Classical Heisenberg spins on the triangular bilayer, with J₁, J₁′ and J₃

The infinite triangular bilayer consists of the integer points (x, y, z) with z = 0 or 1, with metric R² = x² + xy + y² + z². Each site has a classical unit vector S in three dimensions, and H = Σ J Sᵢ·Sⱼ, counting each pair once, with couplings labelled by symmetry class.

class | R² | example | pairs per site
1 | 1 | (0,0,0) to (1,0,0), Δz = 0 | 3
1′ | 1 | (0,0,0) to (0,0,1), Δz = ±1 | 1/2
3 | 3 | (0,0,0) to (1,1,0) | 3

Bound the ground-state energy per site, E₀, for (J₁, J₁′, J₃) = (−12, 6, 5), (12, −5, 13), (−3, −3, 1) and (6, 5, 1).

Decimal bounds are rounded outwards (lower ones down, upper ones up). The field that saturates the spins is rounded up, and gaps come from the printed bounds.

The Luttinger–Tisza method relaxes |S| = 1 on every site to ⟨|S|²⟩ = 1 on average. The energy is then a quadratic form in Fourier modes, so E₀ ≥ min λ(k), where λ is the lowest eigenvalue of Λ = ½ Σ J e^(ik·r), summed over the separations r from one sublattice to another. Here k·r = ux + vy, and the sublattices are those of (0,0,0) and (0,0,1). The nonzero upper entries are
Λ₁₁ = Λ₂₂ = J₁(cos u + cos(u−v) + cos v) + J₃(cos(2u−v) + cos(u+v) + cos(u−2v))
Λ₁₂ = (1/2)J₁′

Symmetric points of the zone, with some exact eigenvalues, are:
k₁ = (0°, 0°): (6J₁ − J₁′ + 6J₃)/2, (6J₁ + J₁′ + 6J₃)/2
k₂ = (180°, 0°): (−2J₁ − J₁′ − 2J₃)/2, (J₁′ − 2J₁ − 2J₃)/2
k₃ = (−120°, 120°): (6J₃ − 3J₁ − J₁′)/2, (J₁′ + 6J₃ − 3J₁)/2

For (−12, 6, 5), in terms of each class's mean C = ⟨Sᵢ·Sⱼ⟩, the energy per site is E = −36C₁ + 3C₁′ + 15C₃ ≥ −54. A squared sum of the spins a, b, c, … of a cluster is never negative, and averaging it over the cluster's symmetry images constrains these means. Brackets give the classes of its pairs. Elaborate squares can do better than simple ones, but are listed only where they match the best bound from λ.
On the rhombus a (0,0,0), b (1,0,0), c (0,1,0), d (1,1,0) [ab, ac, bc, bd, cd in class 1; ad in 3], ⟨|b + c − a − d|²⟩ = 4 − 6C₁ + 2C₃, so L₁ = 2 − 3C₁ + C₃ ≥ 0.
On the centred triangle a (1,−1,0), b (−1,0,0), c (0,0,0), d (0,1,0) [ac, bc, cd in 1; ab, ad, bd in 3], L₂ = ⟨|a + b − 2c + d|²⟩ = 7 − 12C₁ + 6C₃ ≥ 0. So E + 51/2 = 6L₁ + (3/2)L₂ + 3(1 + C₁′) ≥ 0.
In floating point, λ = −24, 4, 30 at the symmetric points. The least found is −249/10, at k = (45.6°, 0°). A grid of N steps along each reciprocal period misses at most B(2π/N)²/8, where B sums bounds on Λ's second derivatives in those phases. With B = 108, the grids N = 8, 64, 8192 (refined only where needed, in interval arithmetic) have the least λ = −24.8995, −24.8995, −249/10, and so prove E₀ ≥ −33.3, −25.03, −24.9001, in 0.2 s.
Coplanar spins at azimuth k·r + φ on the site at r (one φ for each sublattice), with k = (45.6°, 0°), φ = (0°, 180°), all at polar angle 90° (as whenever none is given), have C = (0.79977556, −1, 0.45946142) and E ≤ −24.8999. So −24.9001 ≤ E₀ ≤ −24.8999. Relative to the size of the upper bound, the gaps were 117% (bonds), 2.4% (squares) and 0.00080% (Luttinger–Tisza, all from the grid and rounding). The lower bound used only ⟨|S|²⟩ = 1, so it holds for every mode. The uniform mode has eigenvalue −18, so at magnetization M, E ≥ −24.9001 + 6.9001M², and a field h ≥ 13.81, which adds −hM, saturates the spins.

For (12, −5, 13), E = 36C₁ − (5/2)C₁′ + 39C₃ ≥ −155/2.
On the sites of L₂, ⟨|a + b + c + d|²⟩ = 4 + 6C₁ + 6C₃, so L₃ = 2 + 3C₁ + 3C₃ ≥ 0.
On (2,0,0), (0,1,0), (1,2,0) [all pairs in class 3], ⟨|a + b + c|²⟩ = 3 + 6C₃, so L₄ = 1 + 2C₃ ≥ 0. So E + 28 = 12L₃ + (3/2)L₄ + (5/2)(1 − C₁′) ≥ 0.
Here λ = 145/2, −55/2, 37/2 at the symmetric points. The least found is −27.5385, at k = (164.1°, 0°). With B = 204, the grids N = 8, 64, 8192 have the least λ = −55/2, −27.5379, −27.53846, and so prove E₀ ≥ −43.3, −27.79, −27.5385.
Coplanar spins with k = (164.1°, 0°), φ = (0°, 0°) have C = (−0.30783, 1, −0.35786) and E ≤ −27.5384. So −27.5385 ≤ E₀ ≤ −27.5384. The gaps were 181% (bonds), 1.7% (squares) and 0.00036% (Luttinger–Tisza, all from the grid and rounding).

For (−3, −3, 1), E = −9C₁ − (3/2)C₁′ + 3C₃ ≥ −27/2. Better, E + 15/2 = 3L₁ + (3/2)(1 − C₁′) ≥ 0.
Here λ = −15/2, 1/2, 6 at the symmetric points. The least found is −15/2, at k₁.
Collinear spins with k = (0°, 0°), φ = (0°, 0°) have C = (1, 1, 1) and E = −15/2. So E₀ = −15/2. The gaps were 80% (bonds) and 0 (squares).

For (6, 5, 1), E = 18C₁ + (5/2)C₁′ + 3C₃ ≥ −47/2.
On a (0,0,0), b (1,0,0), c (2,0,0), d (0,1,0), e (1,1,0), f (0,2,0) [ab, ad, bc, bd, be, ce, de, df, ef in 1; ae, bf, cd in 3; ac, af, cf in a further class 4, with R² = 4], ⟨|a + 3b + c + 3d + 3e + f|²⟩ = 30 + 90C₁ + 18C₃ + 6C₄, so 5 + 15C₁ + 3C₃ + C₄ ≥ 0. On a (0,0,0), b (1,0,0), c (2,0,0), d (−1,1,0), e (1,1,0), f (0,2,0), g (1,2,0) [ab, ad, bc, be, ce, ef, eg, fg in 1; ae, bd, bf, cg, df in 3; ac, af, bg, cf, de in 4; ag, cd, dg in a further class 6, with R² = 7], ⟨|e + 2f + g − a − b − c − d|²⟩ = 10 + 12C₁ − 10C₃ − 10C₄ − 2C₆, so 5 + 6C₁ − 5C₃ − 5C₄ − C₆ ≥ 0. On a (0,0,0), b (1,0,0), c (2,0,0), d (0,1,0), e (2,1,0), f (−1,2,0), g (1,2,0) [ab, ad, bc, bd, ce, df, eg in 1; af, be, cd, cg, dg in 3; ac, bf, bg, de, fg in 4; ae, ag, cf, ef in 6], ⟨|b + c + d + f − a − e − 2g|²⟩ = 10 + 4C₁ − 10C₃ − 10C₄ + 6C₆, so 5 + 2C₁ − 5C₃ − 5C₄ + 3C₆ ≥ 0. Adding these three with weights 20, 3 and 1 cancels C₄ and C₆ and leaves 120 + 320C₁ + 40C₃ ≥ 0, or L₅ = 3 + 8C₁ + C₃ ≥ 0. So E + 19/2 = (2/7)L₃ + (15/7)L₅ + (5/2)(1 + C₁′) ≥ 0.
Here λ = 37/2, −19/2, −17/2 at the symmetric points. The least found is −19/2, at k₂.
Collinear spins with k = (180°, 0°), φ = (0°, 180°) have C = (−1/3, −1, −1/3) and E = −19/2. So E₀ = −19/2. The gaps were 147% (bonds) and 0 (squares).